Completing the square for a quadratic-plus-sextic potential in three dimensions

(a) A particle in three dimensions has H = −∇² + V with V = 4r⁶ + 2r² (ħ²/2m = 1). E₀ is its lowest energy with angular momentum ℓ = 1. Bound E₀ from below by factorizing H, and from above by a trial state.
(b) As in (a), with V = 9r⁶ + 2r².

Bounds are rounded outwards (lower ones down, upper ones up). Gaps, and the percentages by which bounds miss, come from the rounded numbers as printed.

(a) Writing ψ = rYf(r), with Y a spherical harmonic, makes f a radial function in 5 dimensions, with ∇²f = f″ + 4f′/r and weight r⁴.

For real W(r), integrating ‖f′ + Wf‖² by parts gives H = A†A + U, with A = d/dr + W and U = V + div W − W², where div W = W′ + 4W/r (it is enough to treat f that vanish near r = 0). As A†A ≥ 0, E₀ ≥ inf U, and a number lies under U if the difference can be written with no negative term.

With W = ar, U = 4r⁶ + (2 − a²)r² + 5a, and inf U is largest near a = 3.12. For W = 3r,
  div W = 15 and W² = 9r²
  U = 4r⁶ − 7r² + 15
  U − 91/8 = 4r⁶ − 7r² + 29/8 = 4r²(r² − 3/4)² + 6(r² − 37/48)² + 23/384 ≥ 0
so E₀ ≥ 91/8 = 11.375.

With W = br² + a, U = 4r⁶ − b²r⁴ + (2 − 2ab)r² + 6br − a² + 4a/r, and inf U is largest near a = 0.737 and b = 2.93. For W = 29r²/10 + 3/4,
  div W = 87r/5 + 3/r and W² = 841r⁴/100 + 87r²/20 + 9/16
  U = 4r⁶ − 841r⁴/100 − 47r²/20 + 87r/5 − 9/16 + 3/r
  r(U − 326/25) = 4r⁷ − 841r⁵/100 − 47r³/20 + 87r²/5 − 5441r/400 + 3 = (r − 1)²[(r − 1/2)²(4r³ + 12r² + 1459r/100 + 119/12) + (64/75)(r − 25/32)²] + 9r³/400 + 3r²/200 ≥ 0
so E₀ ≥ 326/25 = 13.04.

Upper bound. The mean energy of any trial state is at least E₀. The state f = e^(−ar²/2) has ⟨rⁿ⁺²⟩/⟨rⁿ⟩ = (n + 5)/(2a), and kinetic energy 5a/2. So ⟨H⟩ = 5a/2 + 315/(2a³) + 5/a, which has a minimum near a = 3.85, and a = 4 gives E₀ ≤ 10 + 315/128 + 5/4 = 1755/128 < 13.711.

A more flexible state does better. Take f = (1 + 7r²/4)φ with φ = e^(−21r²/8), so that f′/φ = −147r³/16 − 7r/4. Averaging over the normalized φ², ⟨rⁿ⁺²⟩/⟨rⁿ⟩ = 2(n + 5)/21, so ⟨r²⟩ = 10/21, ⟨r⁴⟩ = 20/63, ⟨r⁶⟩ = 40/147, ⟨r⁸⟩ = 880/3087 and ⟨r¹⁰⟩ = 22880/64827. Then
  norm = ⟨49r⁴/16 + 7r²/2 + 1⟩ = 35/36 + 5/3 + 1 = 131/36
  kinetic = ⟨21609r⁶/256 + 1029r⁴/32 + 49r²/16⟩ = 735/32 + 245/24 + 35/24 = 3325/96
  potential = ⟨49r¹⁰/4 + 14r⁸ + 81r⁶/8 + 7r⁴ + 2r²⟩ = 5720/1323 + 1760/441 + 135/49 + 20/9 + 20/21 = 18845/1323
and E₀ ≤ (3325/96 + 18845/1323)/(131/36) < 13.433.

So 13.040 ≤ E₀ ≤ 13.433, a gap of 2.9% of the height above the bottom of the well. Numerically (uncertified) E₀ ≈ 13.3721. On the same scale the lower bounds 11.375 and 13.040 miss it by 15% and 2.5%, and the upper bounds 13.711 and 13.433 by 2.5% and 0.46%. In the numerical state, and for the last W, ⟨A†A⟩ makes up 7% of E₀ − 326/25 and ⟨U − 326/25⟩ the other 93%.

(b) With W = ar, U = 9r⁶ + (2 − a²)r² + 5a, and inf U is largest near a = 3.74. For W = 4r,
  div W = 20 and W² = 16r²
  U = 9r⁶ − 14r² + 20
  U − 53/4 = 9r⁶ − 14r² + 27/4 = 9r²(r² − 2/3)² + 12(r² − 3/4)² ≥ 0
so E₀ ≥ 53/4 = 13.25.

Upper bound. The state f = e^(−ar²/2) has ⟨rⁿ⁺²⟩/⟨rⁿ⟩ = (n + 5)/(2a), and kinetic energy 5a/2. So ⟨H⟩ = 5a/2 + 2835/(8a³) + 5/a, which has a minimum near a = 4.65, and a = 5 gives E₀ ≤ 25/2 + 567/200 + 1 = 3267/200 < 16.34.

A more flexible state does better. Take f = (1 + 3r²)φ with φ = e^(−13r²/4), so that f′/φ = −39r³/2 − r/2. Averaging over the normalized φ², ⟨rⁿ⁺²⟩/⟨rⁿ⟩ = (n + 5)/13, so ⟨r²⟩ = 5/13, ⟨r⁴⟩ = 35/169, ⟨r⁶⟩ = 315/2197, ⟨r⁸⟩ = 3465/28561 and ⟨r¹⁰⟩ = 3465/28561. Then
  norm = ⟨9r⁴ + 6r² + 1⟩ = 315/169 + 30/13 + 1 = 874/169
  kinetic = ⟨1521r⁶/4 + 39r⁴/2 + r²/4⟩ = 2835/52 + 105/26 + 5/52 = 1525/26
  potential = ⟨81r¹⁰ + 54r⁸ + 27r⁶ + 12r⁴ + 2r²⟩ = 280665/28561 + 187110/28561 + 8505/2197 + 420/169 + 10/13 = 671290/28561
and E₀ ≤ (1525/26 + 671290/28561)/(874/169) < 15.89.

So 13.25 ≤ E₀ ≤ 15.89, a gap of 17% of the height above the bottom of the well. Numerically (uncertified) E₀ ≈ 15.815. On the same scale the lower bound misses it by 16%, and the upper bounds 16.34 and 15.89 by 3.3% and 0.47%. In the numerical state, ⟨A†A⟩ makes up 14% of E₀ − 53/4 and ⟨U − 53/4⟩ the other 86%.